Weighted clusters for the spin-1 Heisenberg model in a field on the trillium lattice, h = 4

Spins 1 sit on the infinite trillium lattice (a chiral cubic net with three triangles at each site). Its 3D cell has four sites (A1 to A4), and A2(0,0,−1) is A2 shifted by (0,0,−1) cells. Each cell's twelve bonds are equivalent, with J = 1: A1–A2, A1–A2(0,0,−1), A1–A3, A1–A3(0,1,0), A1–A4, A1–A4(1,0,0), A2–A3, A2–A3(1,0,0), A2–A4(1,0,1), A2–A4(1,−1,1), A3–A4(0,−1,0), A3–A4(0,−1,1).
H = Σ J Sᵢ·Sⱼ − h Σ Sᶻᵢ counts each bond once, with h = 4 and ħ = 1. Bound the ground-state energy per site, e.

Bounds are rounded outwards (lower ones down, upper ones up), and a tiny safety margin can shift even round values. Unless stated otherwise, gaps and percentages come from the printed numbers.

Let c be the mean of ⟨S·S⟩ over the bonds and m that of ⟨Sᶻ⟩ over the sites. Then e = 3c − 4m. Let each bond take the field (2/3)|J| from each end. One bond has S·S = −2, −1, 1 at total spin 0, 1, 2, and its lowest levels there are −2, −5/3, −1/3. Term by term, e ≥ −3 × 2 = −6.0000.

Any state bounds e from above. These repeat a unit along the given cell vectors, perhaps with commuting or disjoint gates on top, so that interval arithmetic can evaluate them on the infinite lattice.
optimized unit | repeated by | e ≤
twelve unentangled spins | (1,0,0) (0,1,0) (0,0,3) | −2.3888
twelve spins with 36 commuting gates exp(−iθSᶻSᶻ), one a bond, in local axes | (1,0,0) (0,1,0) (0,0,3) | −2.6417
one 7-site and one 5-site cluster | (1,0,0) (0,1,0) (0,0,3) | −2.5066
one 7-site and one 5-site cluster joined by four 3-site gates | (1,0,0) (0,1,0) (0,0,3) | −2.5973

For Anderson's cluster bound, spread one cell's total couplings, 12 for c and −16 for m, over the matching terms in a cluster, to make an operator W. Averaged over its symmetry copies, ⟨W⟩ = 4e in the ground state, so e ≥ λ/4 for its lowest eigenvalue λ. The weights can be tuned, and other terms added with weights that cancel over equivalent places, since neither changes that average. These are five of 30 clusters tried with tuned weights, each the best trade-off of bound and simplicity in its size range, except IV, picked as a weaker contrast:
I, A1 with three of its six neighbours: A1, A2(0,0,−1), A4(1,0,0), A2
II, A1 with four of its six neighbours: A1, A2(0,0,−1), A4(1,0,0), A2, A3
III, A1 with its six neighbours: A1, A2, A3, A4, A2(0,0,−1), A3(0,1,0), A4(1,0,0)
IV, a bond with five of its nine neighbours: A1, A2, A3, A4(1,0,0), A4(1,0,1), A4, A4(1,−1,1)
V, A1 with its six neighbours and one further site: A1, A2(0,0,−1), A4(1,0,0), A2, A3, A3(0,1,0), A4, A2(−1,0,0)

The table has certified lower bounds on e, with the number of free weights in brackets. The gap is from a row's best bound to the best trial state's energy, relative to that energy's magnitude, 2.6417.
cluster | sites | bonds | equal weights | tuned weights | added one- and two-site terms | added three-site terms | gap | seconds
I | 4 | 4 | −4.2501 | −3.3035 (6) | −3.2874 (26) | −3.2861 (38) | 24% | 0.4
II | 5 | 6 | −3.9001 | −3.1847 (4) | −3.1303 (17) | −3.1292 (25) | 18% | 0.9
III | 7 | 9 | −4.1905 | −3.0610 (2) | −3.0144 (8) | −3.0068 (12) | 14% | 2
IV | 7 | 7 | −4.9121 | −3.2634 (6) | −3.2047 (40) | −3.1862 (108) | 21% | 28
V | 8 | 10 | −4.0936 | −3.0591 (16) | not run | not run | 16% | 4
On III, tuned weights close 73% of the gap from −4.1905, added one- and two-site terms 3.0% and added three-site terms 0.49%. The 5 sites of II beat the 7 of IV by 0.057.

Number the sites of III from 1 to 7. Each row's terms share its weight evenly.
for | terms | equal weight | mean in a ground state of that W | tuned weight
c | 1–2, 1–3, 1–4, 1–5, 1–6, 1–7 | 8 | −1.167 | 9.543
c | 2–3, 4–6, 5–7 | 4 | 1.000 | 2.457
m | 1 | −16/7 | −0.833 | −7.329
m | 2, 3, 4, 5, 6, 7 | −96/7 | 0.972 | −8.671
Equal weights let m be −0.833 on site 1 but 0.972 on the equivalent site 2. Tuning gives these two terms the weights −7.3 and −1.4, and both means become 0.410 in a mixture of the tuned W's lowest states. For total Sᶻ = 3, 4, 5, 6, 7, W's lowest levels are −11.9782, −12.2443, −12.2444, −9.2105, −4.0000, and no other sector goes below the least of them. With these rounded weights, interval Cholesky factorization proves W ≥ −12.2445, so e ≥ −3.0612. The table's −3.0610 comes from a separate certificate, with the weights tuned to seven decimals.

That optimum still tells apart operators that the lattice makes equivalent. Added terms equalize the sets (a) and (b) in turn, each the best of up to four tried, using three of the six further free weights.
set | added terms | mean just before its turn | weight
(a) | (Sᶻ₁)²(Sᶻ₂)², (Sᶻ₁)²(Sᶻ₃)², (Sᶻ₁)²(Sᶻ₄)², (Sᶻ₁)²(Sᶻ₅)², (Sᶻ₁)²(Sᶻ₆)², (Sᶻ₁)²(Sᶻ₇)² | 0.579 | −3.389
(a) | (Sᶻ₂)²(Sᶻ₃)², (Sᶻ₅)²(Sᶻ₇)², (Sᶻ₄)²(Sᶻ₆)² | 0.670 | 3.389
(b) | Sᶻ₁(Sᶻ₂)², Sᶻ₁(Sᶻ₃)², Sᶻ₁(Sᶻ₄)², Sᶻ₁(Sᶻ₅)², Sᶻ₁(Sᶻ₆)², Sᶻ₁(Sᶻ₇)² | 0.217 | −1.117
(b) | (Sᶻ₁)²Sᶻ₂, (Sᶻ₁)²Sᶻ₃, (Sᶻ₁)²Sᶻ₄, (Sᶻ₁)²Sᶻ₅, (Sᶻ₁)²Sᶻ₆, (Sᶻ₁)²Sᶻ₇ | 0.259 | 2.407
(b) | Sᶻ₂(Sᶻ₃)², (Sᶻ₂)²Sᶻ₃, Sᶻ₄(Sᶻ₆)², Sᶻ₅(Sᶻ₇)², (Sᶻ₄)²Sᶻ₆, (Sᶻ₅)²Sᶻ₇ | 0.260 | −1.29
The four earlier weights are now 9.196, 2.804, −5.662, −10.338. With this rounding, W ≥ −12.0588, so e ≥ −3.0147, a gain of 0.0465. With unrounded weights, the two steps bring 88% and 12% of the gain. The table's −3.0144 comes from a separate certificate, with all eight free weights tuned to seven decimals.

The best lower bound is the table's entry for III with added three-site terms, whose certificate isn't printed. So −3.0068 ≤ e ≤ −2.6417, which is 0.2529 to 0.6180 below the unentangled state's −2.3888. Diagonalizing 8 sites with periods (1,1,0) (1,0,1) (0,1,1) gives an uncertified −2.2500, which the upper bound rules out for the infinite lattice.
uncertified mean | optimum of cluster III | best trial state | difference × coefficient in e
c | −0.4730 | −0.3723 | 0.3021
m | 0.3970 | 0.3812 | 0.0632
The last column adds up to 0.3653, which differs from cluster III's gap of 0.3651 owing to rounding.

Retuning cluster III, without added terms, at other values of h gives these bounds, beside its uncertified means:
h | e ≥ | c | m
1 | −2.2719 | −0.72 | 0.11
2 | −2.4248 | −0.67 | 0.20
3 | −2.6787 | −0.57 | 0.32
5 | −3.4929 | −0.43 | 0.44
6 | −3.9392 | −0.29 | 0.51
8 | −5.2501 | 0.25 | 0.75
Used as a trial state at another h, the original ground state has energy e + (−m)(h − 4), which can't be below that row's bound. Since e ≤ −2.6417, h = 6 gives m ≤ (−3.9392 + 2.6417)/(−2) ≤ 0.649 and h = 1 gives m ≥ (−2.2719 + 2.6417)/3 ≥ 0.123.